Six protons and eight neutrons in the 0g9/2 shell with pairing and a hexadecapole force: bounds on the lowest T = 1 level

Six protons and eight neutrons occupy one j = 9/2 orbit, a finite basis of 20 states, as in the simplest model of ⁹⁴Pd on a ⁸⁰Zr core. In MeV,
H = −1.5 n₀ − 0.6 n₁ − 0.02 n₂ + 0.4 n₃ + 0.41 n₄ + 0.02 n₅ − 0.38 n₆ − 0.26 n₇ + 0.43 n₈ − 0.13 n₉,
where n_J counts the pairs of angular momentum J = 0, …, 9 (isospin 1 for even J, 0 for odd). The pair energies are those of a hexadecapole–hexadecapole attraction, rounded, with a further 0.5 MeV of attraction for J = 0. Bound E, the lowest of the 432 levels with isospin T = 1 and any total spin I.

Bounds are rounded outwards (lower ones down, upper ones up), and the certificate's collected terms down. Gaps and percentages come from the printed numbers.

⟨H⟩ depends only on the mean n_J ≥ 0, so minimizing it under any conditions that every state obeys bounds E from below. There are 14·13/2 = 91 pairs, so E ≥ 91·(−1.5) = −136.5. Written as a sum over pairs, T² fixes Y = n₀ + n₂ + n₄ + n₆ + n₈ at T(T + 1)/2 + 3·14·12/8 = 64. These sum rules give −112.20, at n₀ = 64 and n₁ = 27.

The square of the rank-k multipole operator (k = 1, …, 9) can't be negative. Recoupled into pairs, it is G_k = 14 + 2 Σ R_k(J) n_J ≥ 0, with R_k(J) = −10(−1)^J{9/2 9/2 J; 9/2 9/2 k} (a 6j symbol). The isovector one (k ≥ 1) is G′_k = 42 + 2 (Σ_(J even) − 3 Σ_(J odd)) R_k(J) n_J ≥ 0. The six holes form pairs too. In a channel of w = 2J + 1 (singlet) or 3(2J + 1) (triplet) states, reordering the operators counts h_J = n_J + w(1 − 2·14/20) ≥ 0 of them, so n₀ ≥ 6/5, n₁ ≥ 6/5, n₂ ≥ 6, n₃ ≥ 14/5, n₄ ≥ 54/5, n₅ ≥ 22/5, n₆ ≥ 78/5, n₇ ≥ 6, n₈ ≥ 102/5 and n₉ ≥ 38/5. The SO(5) quasi-spin Casimir gives n₀ = [(14 − v)(12 − v)/4 + t(t + 1) − 2]/10 at seniority v and reduced isospin t. State counting allows (v, t) = (0, 0), (2, 1), (4, 2), (4, 1), (4, 0) and (6, 1), with n₀ = 4, 3, 12/5, 2, 9/5 and 6/5, so n₀ ≤ 4.

Of these 29 inequalities the minimum violates 17. Each step imposes the violated one that raises the bound most. Only the closest runners-up are named, and bounds come from the unrounded minima.
1. Imposing n₀ ≤ 4 gives E ≥ −45.00, at n₀ = 4, n₁ = 27 and n₆ = 60. In its place, G₅ (which was −135) would give −51.12, G₃ (which was −155) would give −53.19 and G₁ (which was −166) would give −53.43.
2. Imposing n₈ ≥ 102/5 gives E ≥ −28.48, at n₀ = 4, n₁ = 27, n₆ = 198/5 and n₈ = 102/5. In its place, G′₆ (which was −26) would give −32.49, G₆ (which was −21) would give −34.80 and n₄ ≥ 54/5 would give −36.47.
3. G₃ = 14 − (6006 n₀ + 4550 n₁ + 2093 n₂ − 555 n₃ − 2429 n₄ − 2709 n₅ − 1120 n₆ + 1568 n₇ + 2940 n₈ − 1764 n₉)/3003 is −40.1 there. Imposing G₃ ≥ 0 gives E ≥ −19.51, at n₀ = 4, n₁ ≈ 7.92, n₆ = 198/5, n₈ = 102/5 and n₉ ≈ 19.08. In its place, n₄ ≥ 54/5 would give −19.95.
4. Imposing n₄ ≥ 54/5 gives E ≥ −12.03, at n₀ = 4, n₁ ≈ 10.16, n₄ = 54/5, n₆ = 144/5, n₈ = 102/5 and n₉ ≈ 16.84. In its place, G₆ (which was −12) would give −15.53.
5. Imposing n₂ ≥ 6 gives E ≥ −8.44, at n₀ = 4, n₁ ≈ 7.11, n₂ = 6, n₄ = 54/5, n₆ = 114/5, n₈ = 102/5 and n₉ ≈ 19.89. In its place, n₃ ≥ 14/5 would give −10.30.
6. Imposing n₃ ≥ 14/5 gives E ≥ −6.70, at n₀ = 4, n₁ ≈ 6.57, n₂ = 6, n₃ = 14/5, n₄ = 54/5, n₆ = 114/5, n₈ = 102/5 and n₉ ≈ 17.63. In its place, G′₂ (which was −74) would give −7.23.
7. G′₂ = 42 + (66 n₀ − 174 n₁ + 43 n₂ − 69 n₃ + n₄ + 57 n₅ − 32 n₆ + 96 n₇ − 12 n₈ − 108 n₉)/33 is −69.6 there. Imposing G′₂ ≥ 0 gives E ≥ −5.57, at n₀ = 4, n₁ ≈ 1.50, n₂ = 6, n₃ = 14/5, n₄ = 54/5, n₆ = 114/5, n₇ ≈ 9.61, n₈ = 102/5 and n₉ ≈ 13.09. In its place, n₇ ≥ 6 would give −6.00.
8. G₇ = 14 − (43758 n₀ − 5746 n₁ − 21216 n₂ + 11424 n₃ + 11288 n₄ − 19176 n₅ + 12597 n₆ − 4603 n₇ + 927 n₈ − 81 n₉)/21879 is −6.74 there. Imposing G₇ ≥ 0 gives E ≥ −5.55, at n₀ = 4, n₁ ≈ 5.33, n₂ = 6, n₃ = 14/5, n₄ = 54/5, n₅ ≈ 7.79, n₆ = 114/5, n₇ ≈ 4.56, n₈ = 102/5 and n₉ ≈ 6.52. In its place, n₅ ≥ 22/5 would give −5.56.
9. G₁ = 14 − (198 n₀ + 190 n₁ + 174 n₂ + 150 n₃ + 118 n₄ + 78 n₅ + 30 n₆ − 26 n₇ − 90 n₈ − 162 n₉)/99 is −14.5 there. Imposing G₁ ≥ 0 gives E ≥ −4.08, at n₀ = 4, n₁ ≈ 2.48, n₂ ≈ 8.71, n₃ = 14/5, n₄ = 54/5, n₅ ≈ 3.47, n₆ ≈ 20.09, n₇ ≈ 6.13, n₈ = 102/5 and n₉ ≈ 12.12. In its place, G₅ (which was −8.6) would give −4.82.
10. Imposing n₅ ≥ 22/5 gives E ≥ −3.90, at n₀ = 4, n₁ ≈ 2.27, n₂ ≈ 8.31, n₃ = 14/5, n₄ = 54/5, n₅ = 22/5, n₆ ≈ 20.49, n₇ ≈ 5.46, n₈ = 102/5 and n₉ ≈ 12.08. In its place, G′₁ (which was −11) would give −3.91.
11. G′₁ = 42 − (198 n₀ − 570 n₁ + 174 n₂ − 450 n₃ + 118 n₄ − 234 n₅ + 30 n₆ + 78 n₇ − 90 n₈ + 486 n₉)/99 is −8.5 there. Imposing G′₁ ≥ 0 gives E ≥ −3.70, at n₀ ≈ 3.37, n₁ ≈ 2.60, n₂ ≈ 7.58, n₃ = 14/5, n₄ = 54/5, n₅ = 22/5, n₆ ≈ 21.86, n₇ ≈ 6.14, n₈ = 102/5 and n₉ ≈ 11.06. In its place, G₉ (which was −0.47) would give −3.86.
Now all 29 hold, and n₀ ≤ 4, G₃ and n₂ ≥ 6 are no longer tight. For a certificate, subtract the conditions with rounded multipliers, collect terms, and give all 91 pairs the lowest coefficient:
H ≥ H − 0.24065 h₈ − 0.99217 h₄ − 1.3067 h₃ − 0.00010086 G′₂ − 0.47719 G₇ − 0.23648 G₁ − 0.13758 h₅ − 0.023199 G′₁ − 0.37805 (Y − 64)
≥ 33.1140 − 0.4046 n₀ − 0.4046 n₁ − 0.4046 n₂ − 0.4045 n₃ − 0.4046 n₄ − 0.4046 n₅ − 0.4046 n₆ − 0.4046 n₇ − 0.4046 n₈ − 0.4046 n₉
≥ 33.1140 − 91·0.4046 ≥ −3.71. The unrounded certificate, which isn't printed, proves the stronger −3.70.
Leaving out one group at a time, the linear program falls to −10.18 without the hole pairs, to −5.80 without the odd-rank G_k and to −3.85 without the G′_k, and can spare seniority or the even-rank G_k.

Trial states in this sector bound E from above. The one of seniority 0, with n_J ≈ 4.00, 1.47, 6.82, 3.44, 12.27, 5.40, 17.73, 7.36, 23.18, 9.33, gives E ≤ −0.40. The best T = 1 vector in 606 determinants (50 ms), with n_J ≈ 3.37, 1.73, 7.09, 3.02, 11.31, 5.20, 20.72, 7.67, 21.52, 9.38, gives E ≤ −2.11. The best vector's excess of 1.60 MeV over −3.71 comes from the certificate's terms (multiplier times value in the unrounded state), led by 0.99217·0.507 for h₄ (31%), 1.3067·0.225 for h₃ (18%), 0.24065·1.12 for h₈ (17%), 0.47719·0.539 for G₇ (16%) and 0.023199·6.47 for G′₁ (9%). The other 9% is rounding and smaller terms.

For O of the form a†a†a† (T1) or a†a†a (T2), the three-body terms of O†O + OO† ≥ 0 cancel, which leaves 49 matrix conditions on the n_J, of size ≤ 10. Step 11 violates 13, above all T2 at rank 5/2 and isospin 1/2. That one implies −33 n₀ − 78 n₁ + 62 n₂ − 12 n₃ + 7 n₄ + 78 n₅ − 24 n₆ + 75 n₇ − 9 n₈ − 38 n₉ ≥ 0, where step 11 has −127, and this cut alone gives −3.70. With all 49, a minimum (uncertified) has n_J ≈ 3.06, 1.74, 7.13, 2.80, 10.80, 5.14, 22.61, 7.83, 20.40, 9.49.
conditions | E ≥ | gap | time
sum rules | −112.20 | 1860% | <1 ms
linear program | −3.70 | 27% | 3 ms
+ T1 | −3.70 | 27% | 20 ms
+ T2 | −3.22 | 19% | 50 ms
Gaps to the upper bound are shares of the 5.92 MeV of binding below 3.81, the mean energy of all T = 1 states. So −3.22 ≤ E ≤ −2.11 MeV, with the lower bound from the T2 row, whose own certificate isn't printed.

At fixed I, Σ J(J + 1) n_J is fixed too, and each spin gets its own two lower bounds and upper bound. Here are eight of them.
I | levels | linear program | + T1, T2 | E ≤
0 | 9 | −3.70 | −3.16 | −2.11
1 | 10 | −3.26 | −2.34 | 2.00
2 | 27 | −3.55 | −3.18 | −0.76
3 | 26 | −3.32 | −2.88 | 0.68
4 | 39 | −3.46 | −2.98 | −0.73
5 | 35 | −3.21 | −2.75 | 0.57
6 | 44 | −3.30 | −2.66 | −1.12
7 | 37 | −3.04 | −2.42 | 0.48
The lowest T = 1 level lies at or below −2.11. Run on all 21 possible spins, listed or not, the linear program leaves I ≤ 12 for it, the least bound among the rest being −1.84 at I = 13. Adding T1 and T2 leaves I ≤ 8, the least bound among the rest being −1.90 at I = 9. The least of all the spins' bounds, at I = 2, sharpens the result to E ≥ −3.18 MeV.